Bose–Bose mixture on the kagome lattice at filling 1/2 + 1/4

Each site of the infinite kagome lattice (corner-sharing triangles) holds any number of bosons a and b, with n = n_a + n_b. A site has 4 neighbours.
H = −Σ_⟨ij⟩ K_ij + Σ u_i, with K_ij = a_i†a_j + b_i†b_j + h.c. and u = 3n_a(n_a − 1) + 6n_b(n_b − 1) + (9/2)n_a n_b.
Bound e, the lowest energy per site at mean density ⟨n_a⟩ = 1/2 and ⟨n_b⟩ = 1/4.

Bounds and percentage ranges are rounded outwards (lower ends down, upper ends up), and the tail's coefficients down. Gaps and other percentages come from the printed numbers.

Anderson's bound writes H as a sum of overlapping cluster Hamiltonians h, each at least its lowest level. A chemical potential handles the density: replacing u by v = u + 1.54n_a + 2.06n_b shifts e by 1.285. Each h conserves N = Σ n, so small N can be diagonalized (levels at or near the minimum are rounded down, to certified floors). For the tail of large N, h is bounded by a sum of one-site floors, since ±K_ij ≤ n_i + n_j, and minimizing over the composition gives u ≥ (23/8)n² − 3n_a − 6n_b. Of the coefficients of n_a and n_b, the lower is used for n.
A bond has h = −K₁₂ + ¼(v₁ + v₂). On |a, b⟩, |ab, 0⟩ (symmetrized) it is [0.9, −2; −2, 2.025]. For N = 0…4 the lowest levels, with their (N_a, N_b), are 0, −0.615 (1, 0), −0.6161 (2, 0), −0.062 (2, 1), 1.212 (3, 1). For whole n the floor is 0.71875n² − 1.985n ≥ 1.6n − 4.295 on each end, so h ≥ 1.6N − 8.59, which is at least −0.59 from N = 5 on. So e ≥ −1.285 + 2 × (−0.6161) ≥ −2.518.

For the star of bonds around a site, let h be 0.57u + 0.64n_a + 0.63n_b at the centre, plus the mean of 0.43u + 0.88n_a + 0.68n_b − 2K over its 4 neighbours. For N = 0…7 the lowest levels, with their (N_a, N_b), are 0, −0.626 (0, 1), −0.965 (1, 1), −1.116 (2, 1), −1.1171 (2, 2), −1.001 (3, 2), −0.731 (4, 2), −0.307 (5, 2), and none is below 0.253 from there to N = 16. For whole n the floor is 1.63875n² − 4.79n ≥ n − 5.025 on the centre and 0.30906n² − 0.975n ≥ n − 3.14346 on each of 4 tips, so h ≥ N − 17.599, which is at least −0.599 from N = 17 on. The stars add up to H with u replaced by u + 1.52n_a + 1.31n_b, so e ≥ −1.0875 − 1.1171 ≥ −2.205.

Trial states bound e from above. The best Gutzwiller product of one-site states that was found has probabilities P(0), P(1), … ≈ 0.371, 0.514, 0.108, 0.007, <0.001, … with |⟨a⟩| = 0.67 and |⟨b⟩| = 0.46. From its unrounded amplitudes, on-site energy 0.699 and hopping −2.646 give e ≤ −1.947. Products of clusters of 2 sites, holding 1/4 of the bonds, give −1.960. Those of 3 sites, holding 1/2 of the bonds, give −1.981.

In the table, a cluster's bonds first have equal weights within a class, each with its share of its ends. Then each u, n_a, n_b and bond gets its own weight. The chemical potential is optimized for every entry. Sectors up to the listed N are certified one by one, on symmetric states, which hold the lowest level by Perron–Frobenius. A star's rim is the bonds among its tips. An asterisk means that the tail's floor is reached, so a higher N could do better. Gaps from the reweighted bounds to −1.981 are relative to T = 2.65, the size of the hopping energy in the cluster product.
clusters | sites | N ≤ | states in the largest sector | e ≥ (equal) | e ≥ (reweighted) | gap | seconds
bonds | 2 | 18 | 50 | −2.516 | −2.516 | 20% | 0.6
pairs of adjacent bonds | 3 | 8 | 117 | −2.367 | −2.363 | 14% | 0.4
triangles | 3 | 8 | 42 | −2.354 | −2.354 | 14% | 0.1
stars | 5 | 16 | 12604 | −2.208 | −2.204 | 8.4% | 22
stars with their rims | 5 | 13 | 9576 | −2.237* | −2.231* | 9.4% | 11

Once averaged over the lattice's symmetries, a state has the same ⟨n⟩, ⟨u⟩ and ⟨K⟩ throughout each class, and reweighting exploits that. The optimum of the equally weighted stars has these uncertified averages:
part | averages | its best share of the class's u or K
α: 1 site of degree 4 | ⟨n⟩ = 0.75, ⟨u⟩ = 0.604 | 0.57
β: 4 sites of degree 1 | ⟨n⟩ = 0.75, ⟨u⟩ = 0.519 | 0.43
4 bonds α–β | ⟨K⟩ = 1.38 | 1.00
After reweighting, ⟨u⟩ = 0.565 on sites and ⟨K⟩ = 1.38 on bonds. Leaving the weights of n or of u unoptimized gives −2.206 or −2.207. With all weights free, also making equivalent sites agree on every P(n) up to n = 4 adds nothing visible. At the reweighted optimum (−2.204) the 5-site cluster has N = 3 and 4 with weights 0.25 and 0.75, and P(n) ≈ 0.357, 0.540, 0.100, 0.003, <0.001, … on a site of degree 4, against 0.367, 0.521, 0.106, 0.006, <0.001, … in the cluster product. Thus −2.204 ≤ e ≤ −1.981, and the Gutzwiller bound is too high by 1.2% to 9.7% of T.

With the hopping scaled by s, using reweighted triangles:
s | e ≥ | Gutzwiller e ≤
1/4 | −0.392 | −0.259
1/2 | −0.981 | −0.716
3/4 | −1.652 | −1.303
5/4 | −3.073 | −2.620
3/2 | −3.801 | −3.312
2 | −5.271 | −4.729
As e is concave in s, the true hopping energy at s = 1 is at least (−5.271 + 1.981)/1 = −3.29 and at most (−1.981 + 0.392)/0.75 < −2.118.